Two-electron density-matrix bounds for 1,2-azaborine (C₄H₆BN), (10e, 10o)

The model geometry is planar Cs, with these bond lengths in Å: B–N 1.42; B–C4 1.51; C1–N 1.35; C1–C2 1.36; C2–C3 1.41; C3–C4 1.36; B–H1 1.17; N–H2 1.01; C1–H3 1.08; C2–H4 1.08; C3–H5 1.08; C4–H6 1.08. Angles: C4–B–N 115°, C1–N–B 123°, C3–C4–B 119°, H1–B–N 119°, H2–N–B 121°, H6–C4–B 123°, H3–C1–N 118°, H5–C3–C4 121°, H4–C2–C1 120°. H is the Coulomb Hamiltonian of 10 electrons in the 10 natural orbitals of a ¹A′ CASSCF/6-31G solution, with 16 inner orbitals (16 a′) kept full. This finite model is defined by its integrals in double precision, and its lower bounds say nothing about the continuum.

Orbitals (Cs labels; main atomic weights):
1 (a′): σ(C3–H5, C4–H6); C4 2p 24%, H6 1s 22%, C3 2p 21%
2 (a′): σ(C3–H5, C4–H6); H5 1s 26%, H6 1s 22%, C3 2p 20%
3 (a″): π(B–N, C1–N); N 2p 64%, B 2p 15%
4 (a″): π(C–C); C2 2p 39%, C3 2p 33%
5 (a″): π(C–C, B–C); C4 2p 36%, C1 2p 28%, C3 2p 13%
6 (a″): π*(C–N, C–C); C1 2p 34%, C4 2p 31%, C3 2p 17%
7 (a″): π*(C1–C2, C2–C3); C2 2p 37%, C3 2p 34%
8 (a″): π*(B–N, B–C4); B 2p 55%, N 2p 14%, non-valence 14%
9 (a′): σ*(C3–H5, C4–H6); H5 1s 29%, H6 1s 27%, C3 2p 13%
10 (a′): σ*(C3–H5, C4–H6); H6 1s 27%, H5 1s 25%, C3/C4 2s 17%

The determinant Φ with occupations |2222200000⟩ lies at −234.0471 hartree. E is H's lowest singlet eigenvalue, in millihartree (mEh) from there, and −E will be called the correlation energy. How closely does each positivity condition bound E, and what does it forbid?

Energy bounds are rounded outwards (lower ones down, upper ones up). The gaps and percentages that follow come from the printed numbers, and are rounded down where marked ≥.

⟨H⟩ is linear in the one- and two-electron density matrices (the moments), so its minimum under conditions that every state obeys is a lower bound, here certified in interval arithmetic. The minimizing moments are called the optimum. With annihilators a, occupations n = a†a and their total N, ⟨B†B⟩ ≥ 0 for any linear combination B of monomials aa (D), a†a† (Q) or a†a (G). For aaa (T1) or a†aa (T2), the three-electron terms cancel in ⟨B†B + BB†⟩ ≥ 0. The moments are spin-invariant, and obey the sum rules ⟨X(N − 10)⟩ = ⟨XS_z⟩ = 0 for X = 1 or a†a. So the 10 electrons form 15 singlet and 30 triplet pairs, as do the 10 holes. The 1,358 distinct moments fill blocks of these sizes.
operators | A′ | A″
D, Q, spin 0 | 31 | 24
D, Q, spin 1 | 21 | 24
G, spin 0 | 52 | 48
G, spin 1 | 52 | 48
T1, spin 1/2 | 164 | 166
T1, spin 3/2 | 64 | 56
T2, spin 1/2 | 496 | 504
T2, spin 3/2 | 228 | 222

H couples Φ by V = 102 mEh to a function with occupations |2221111000⟩ that lies Δ = 750 above it, so those two alone reach about Δ/2 − √(V² + Δ²/4) = −14. Full CI (9,772 ¹A′ functions) gives a state Ψ with the leading weights |2222200000⟩ 0.891, |2221111000⟩ 0.025, |2222020000⟩ 0.024, |2220202000⟩ 0.0083, |1122200011⟩ 0.0073, |2202200200⟩ 0.0040 and occupations 1.982, 1.980, 1.972, 1.938, 1.903, 0.103, 0.060, 0.025, 0.020, 0.018. Ψ proves E ≤ −105.763 and is numerically exact, so a lower bound's gap to that is its own slack. Among cheaper upper bounds, CISD (183 functions) gives −97.8, CISDT (1,035 functions) gives −98.6 and CISDTQ (3,333 functions) gives −105.52.

In the ladder, Pauli caps each spin orbital at one electron. An eigenvalue is the least value of a condition's mean square over B with coefficients of norm 1, and the last column has those below −10⁻⁵ of the next two conditions, at each optimum.
conditions | E ≥ | gap | gap over −E | seconds | eigenvalues
D | −5582 | 5476.237 | 5178% | 1.1 | Q −4.0, G −20
D+Pauli | −4132 | 4026.237 | 3807% | 1.3 | Q −1.0, G −7.9
DQ | −1281 | 1175.237 | 1111% | 1.3 | G −4.0, T1 −0.50
DG | −127.6 | 21.837 | 21% | 1.9 | Q −0.035, T1 −0.037
DQG | −121.65 | 15.887 | 15% | 1.9 | T1 −0.012, T2 −0.019
DQG+T1 | −109.66 | 3.897 | 3.7% | 4.2 | T2 −0.0046
DQG+T2 | −106.167 | 0.404 | 0.38% | 41 | T1 −0.00004
DQG+T1+T2 | −106.165 | 0.402 | 0.38% | 51 | –

D alone lets orbital 3 [π(B–N, C1–N)] hold 4.33 electrons, and Pauli closes 26% of the D gap.

The D+Pauli optimum violates Q, for example on orbital 1 [σ(C3–H5, C4–H6)]. For B = a†₁↑a†₁↓, B†B = (1−n₁↑)(1−n₁↓) = 1 − n₁↑ − n₁↓ + n₁↑n₁↓ has the mean 0.004 in Ψ, but −0.984 in that optimum. In all, Q closes 71% of the D+Pauli gap. Imposing this inequality alone gives E ≥ −4029, or 3.6% of the gain from Q.

The DQ optimum violates G, for example on orbitals 1 [σ(C3–H5, C4–H6)] and 5 [π(C–C, B–C)]. For B = a†₁↑a₅↑, B†B = (1−n₁↑)n₅↑ = n₅↑ − n₁↑n₅↑ has the mean 0.009 in Ψ, but −1.077 in that optimum. In all, G closes 99% of the DQ gap. Imposing this inequality alone gains next to nothing. All of G on these 2 orbitals gains next to nothing.

The DG optimum violates Q, for example on orbitals 4 [π(C–C)], 6 [π*(C–N, C–C)] and 7 [π*(C1–C2, C2–C3)]. Take B₁ = a†₇↑a†₇↓, B₂ = a†₆↑a†₆↓ and B₃ = a†₄↑a†₄↓.
rounded mean of | Ψ | DG
B₁†B₁ = (1−n₇↑)(1−n₇↓) = 1 − n₇↑ − n₇↓ + n₇↑n₇↓ | 0.954 | 0.955
B₂†B₂ = (1−n₆↑)(1−n₆↓) = 1 − n₆↑ − n₆↓ + n₆↑n₆↓ | 0.929 | 0.926
B₃†B₃ = (1−n₄↑)(1−n₄↓) = 1 − n₄↑ − n₄↓ + n₄↑n₄↓ | 0.014 | 0.018
B₁†B₂ = a₇↓a₇↑a†₆↑a†₆↓ = a†₆↑a†₆↓a₇↓a₇↑ | 0.015 | 0.025
B₁†B₃ = a₇↓a₇↑a†₄↑a†₄↓ = a†₄↑a†₄↓a₇↓a₇↑ | −0.094 | −0.140
B₂†B₃ = a₆↓a₆↑a†₄↑a†₄↓ = a†₄↑a†₄↓a₆↓a₆↑ | −0.061 | −0.081
For B = B₁ + B₂ + 7B₃, the last column gives ⟨B†B⟩ = 0.955 + 0.926 + 49×0.018 + 2×0.025 − 14×0.140 − 14×0.081 = −0.281, against 0.429 in Ψ. In all, Q closes 27% of the DG gap. Imposing this 3×3 block alone gives E ≥ −127.4, or 3.4% of the gain from Q. All of Q on these 3 orbitals gives E ≥ −127.4, or 3.4% of that gain.

The DQG optimum violates T1, for example on orbitals 4 [π(C–C)], 5 [π(C–C, B–C)] and 7 [π*(C1–C2, C2–C3)]. Take B₁ = a₇↓a₅↑a₄↑ and B₂ = a₇↑a₅↑a₄↓ (braces are anticommutators).
rounded mean of | Ψ | DQG
{B₁†, B₁} = n₄↑n₅↑n₇↓ + (1−n₄↑)(1−n₅↑)(1−n₇↓) = 1 − n₄↑ − n₅↑ − n₇↓ + n₄↑n₅↑ + n₄↑n₇↓ + n₅↑n₇↓ | 0.0068 | 0.0053
{B₂†, B₂} = n₄↓n₅↑n₇↑ + (1−n₄↓)(1−n₅↑)(1−n₇↑) | 0.0070 | −0.0008
{B₁†, B₂} = [n₅↑ + (1−n₅↑)]a†₄↑a†₇↓a₇↑a₄↓ = a†₄↑a†₇↓a₇↑a₄↓ | 0.0043 | 0.0046
The last column's −0.0008 for B₂ is already impossible, and the cross term makes it worse. For B = B₁ − B₂, ⟨B†B + BB†⟩ = 0.0053 − 0.0008 − 2×0.0046 = −0.0047, against 0.0052 in Ψ. In all, T1 closes 75% of the DQG gap. Imposing this 2×2 block alone gives E ≥ −121.56, or 0.8% of the gain from T1. All of T1 on these 3 orbitals gives E ≥ −121.47, or 1.5% of that gain.

The DQG optimum violates T2, for example on orbitals 4 [π(C–C)], 5 [π(C–C, B–C)] and 7 [π*(C1–C2, C2–C3)]. Take B₁ = a†₄↓a₅↑a₄↑ and B₂ = a†₇↓a₇↑a₅↑.
rounded mean of | Ψ | DQG
{B₁†, B₁} = n₄↑(1−n₄↓)n₅↑ + (1−n₄↑)n₄↓(1−n₅↑) = n₄↓ − n₄↑n₄↓ + n₄↑n₅↑ − n₄↓n₅↑ | 0.0084 | 0.0073
{B₂†, B₂} = n₅↑n₇↑(1−n₇↓) + (1−n₅↑)(1−n₇↑)n₇↓ | 0.0075 | −0.0006
{B₁†, B₂} = −[n₅↑ + (1−n₅↑)]a†₄↑a†₇↓a₇↑a₄↓ = −a†₄↑a†₇↓a₇↑a₄↓ | −0.0043 | −0.0046
The last column's −0.0006 for B₂ is already impossible, and the cross term makes it worse. For B = B₁ + 2B₂, ⟨B†B + BB†⟩ = 0.0073 − 4×0.0006 − 4×0.0046 = −0.0135, against 0.0212 in Ψ. In all, T2 closes 97% of the DQG gap. Imposing this 2×2 block alone gives E ≥ −121.57, or 0.5% of the gain from T2. All of T2 on these 3 orbitals gives E ≥ −121.45, or 1.3% of that gain.

T2 closes 90% of the DQG+T1 gap. Its eigenvalue −0.0046 at that optimum belongs to B = 0.29 a†₁↓a₂↓a₂↑ − 0.27 n₉↑a₁↑ − 0.26 a†₉↓a₁₀↓a₂↑ − 0.26 a†₉↑a₁₀↑a₂↑ − 0.25 n₉↓a₁↑ + …

The optima's moments, here and above, are uncertified. In this selection, n with no arrow counts both spins, and S is an orbital's spin.
rounded mean of | Ψ | DQG+T1+T2 | DQG+T1 | DQG | DQ
n₁ | 1.982 | 1.981 | 1.980 | 1.979 | 1.000
n₂ | 1.980 | 1.980 | 1.977 | 1.977 | 1.000
n₃ | 1.972 | 1.971 | 1.970 | 1.963 | 1.000
n₄ | 1.938 | 1.937 | 1.935 | 1.929 | 1.000
n₅ | 1.903 | 1.902 | 1.899 | 1.891 | 1.000
n₆ | 0.103 | 0.104 | 0.110 | 0.114 | 1.000
n₇ | 0.060 | 0.061 | 0.063 | 0.071 | 1.000
n₈ | 0.025 | 0.025 | 0.026 | 0.033 | 1.000
n₉ | 0.020 | 0.020 | 0.021 | 0.022 | 1.000
n₁₀ | 0.018 | 0.018 | 0.018 | 0.021 | 1.000
a†₆↑a†₆↓a₅↓a₅↑ | −0.154 | −0.154 | −0.155 | −0.154 | −0.033
a†₇↑a†₇↓a₄↓a₄↑ | −0.094 | −0.094 | −0.097 | −0.123 | −0.065
a†₈↑a†₈↓a₃↓a₃↑ | −0.066 | −0.067 | −0.069 | −0.083 | −0.028
S₆·S₇ | −0.014 | −0.015 | −0.013 | −0.008 | −0.096
S₄·S₆ | −0.013 | −0.013 | −0.014 | −0.017 | 0.133

So −106.165 ≤ E ≤ −105.763. CISD provably holds at least 97.8/121.65 ≥ 80.3% of the correlation energy by DQG, and 97.8/106.165 ≥ 92.1% by DQG+T1+T2.